Completing the square for Li₂H₅¹⁰⁺ as a pentagonal bipyramid

Nuclei 1–5 (charge 1) are at height z = 0, 1.02 from the z axis, at azimuths 0°, 72°, …, 288°; nucleus 6 (charge 3) is at (0,0,0.72); nucleus 7 (charge 3) is at (0,0,−0.72). They are held fixed. An electron in ℝ³, at distances r₁, …, r₇ from them, has H = −½Δ − 1/r₁ − … − 1/r₅ − 3/r₆ − 3/r₇ in atomic units. We bound its ground energy E from below by an inequality that holds point by point.

Bounds are rounded outwards (lower ones down, upper ones up). Gaps, and the percentages of them closed, come from the printed numbers.

For any real vector field F, ‖∇ψ + Fψ‖² ≥ 0 shows that E is at least the infimum of W = V + ½div F − ½|F|², V being H's potential. With unit vectors uᵢ pointing away from the nuclei, div uᵢ = 2/rᵢ. So F = u₁ + u₂ + u₃ + u₄ + u₅ + 3u₆ + 3u₇ cancels V exactly, but reaches |F| = 11 far away and proves only E ≥ −60.5.

The point group D₅h makes the sites within {1–5} and {6,7} equivalent. The distances are
site | to 1 | to 2 | to 3 | to 4 | to 5 | to 6 | to 7
1 | 0 | 1.20 | 1.94 | 1.94 | 1.20 | 1.25 | 1.25
6 | 1.25 | 1.25 | 1.25 | 1.25 | 1.25 | 0 | 1.44

Keep those cusps but let F = Σ fᵢuᵢ weaken with tᵢ = rᵢ/(rᵢ + 1.2). Then V + ½div F = Σ [(fᵢ − Zᵢ)/rᵢ + ½uᵢ·∇fᵢ], Zᵢ being the charges. Tuning the coefficients, and then searching among round ones nearby, gives
f₁ = 1 − 3.7t₁ − 0.5t₁² − 2t₁(t₂+t₅) + 3.6t₁(t₃+t₄) − 1.8t₁(t₆+t₇),
f₆ = 3 − 1.5t₆ + 1.5t₆² − 0.3t₆(t₁+t₂+t₃+t₄+t₅) + 9.8t₆t₇,
and the others by symmetry. Far away every t is 1, so Σ fᵢ = 5×(−3.6) + 2×11.3 = 4.6 and W = −10.58. At some nearer points, in floating point, with W from the two rounded columns before it:
point | all tᵢ | all fᵢ | V + ½div F | ½F² | W
centroid | 0.46 0.46 0.46 0.46 0.46 0.38 0.38 | −0.75 −0.75 −0.75 −0.75 −0.75 3.77 3.77 | −11.226 | 0.000 | −11.226
midway 1–2 | 0.33 0.33 0.56 0.61 0.56 0.48 0.48 | −0.06 −0.06 −1.43 −2.36 −1.43 4.52 4.52 | −8.584 | 2.578 | −11.162
midway 1–6 | 0.34 0.47 0.56 0.56 0.47 0.34 0.50 | −0.11 −0.66 −1.58 −1.58 −0.66 4.09 3.94 | −9.035 | 2.160 | −11.195
midway 1–3 | 0.45 0.37 0.45 0.52 0.52 0.40 0.40 | −0.63 −0.25 −0.63 −1.26 −1.26 3.90 3.90 | −10.735 | 0.651 | −11.386
1.2 beyond 1, seen from the centroid | 0.50 0.64 0.72 0.72 0.64 0.66 0.66 | −0.85 −1.52 −2.65 −2.65 −1.52 6.30 6.30 | −3.688 | 5.218 | −8.906
At a nucleus W stays finite, but can depend on the direction of approach: −10.78 ± 0.66 at 1 and −11.02 ± 0.42 at 6. The lowest value that a search finds is −11.441, at nucleus 1. Points prove nothing between them, so interval arithmetic covers space, up to symmetry, with about 90000 boxes, and proves W ≥ −11.45 in all of them and beyond. Hence E ≥ −11.45.

W is concave in the coefficients, so tuning them is a convex problem. The proved floors below come from unrounded coefficients, tuned with a penalty on their size and a margin far away to spare boxes; the last column is the optimum without those, on sample points and uncertified. If ten million boxes give no proof, the penalty is raised, and the table counts only the last try. Gaps are measured from the top of −11.243 ≤ E ≤ −11.225, which 20 Sturmian shells give in 1.9 s.
terms in fᵢ | coefficients | E ≥ | gap/(−E) | boxes | time | optimum
tᵢ | 2 | −15.9 | 42% | 2000 | 0.2 s | −15.6
up to tᵢ² | 4 | −14.6 | 30% | 20000 | 0.5 s | −14.4
up to tᵢ⁴ | 8 | −12.08 | 7.6% | 700000 | 2.5 s | −12.01
up to tᵢ², tᵢtⱼ | 9 | −11.39 | 1.5% | 100000 | 2.1 s | −11.38
up to tᵢ³, tᵢtⱼ | 11 | −11.37 | 1.3% | 800000 | 10 s | −11.36
up to tᵢ⁴, tᵢtⱼ, tᵢ²tⱼ, tᵢtⱼ² | 23 | −11.278 | 0.47% | 3000000 | 33 s | −11.256

From the optimum −14.4, two more powers of tᵢ close 75% of the gap, and the products tᵢtⱼ instead close 95%. Leaving out one product and its symmetric partners lowers the optimum −11.38 to −11.50 for t₆t₇ (1.44 apart) and −11.47 for t₁t₆ (1.25 apart), but widens the fourth row's optimal gap by under a fifth for t₁t₂ (1.20 apart) or t₁t₃ (1.94 apart).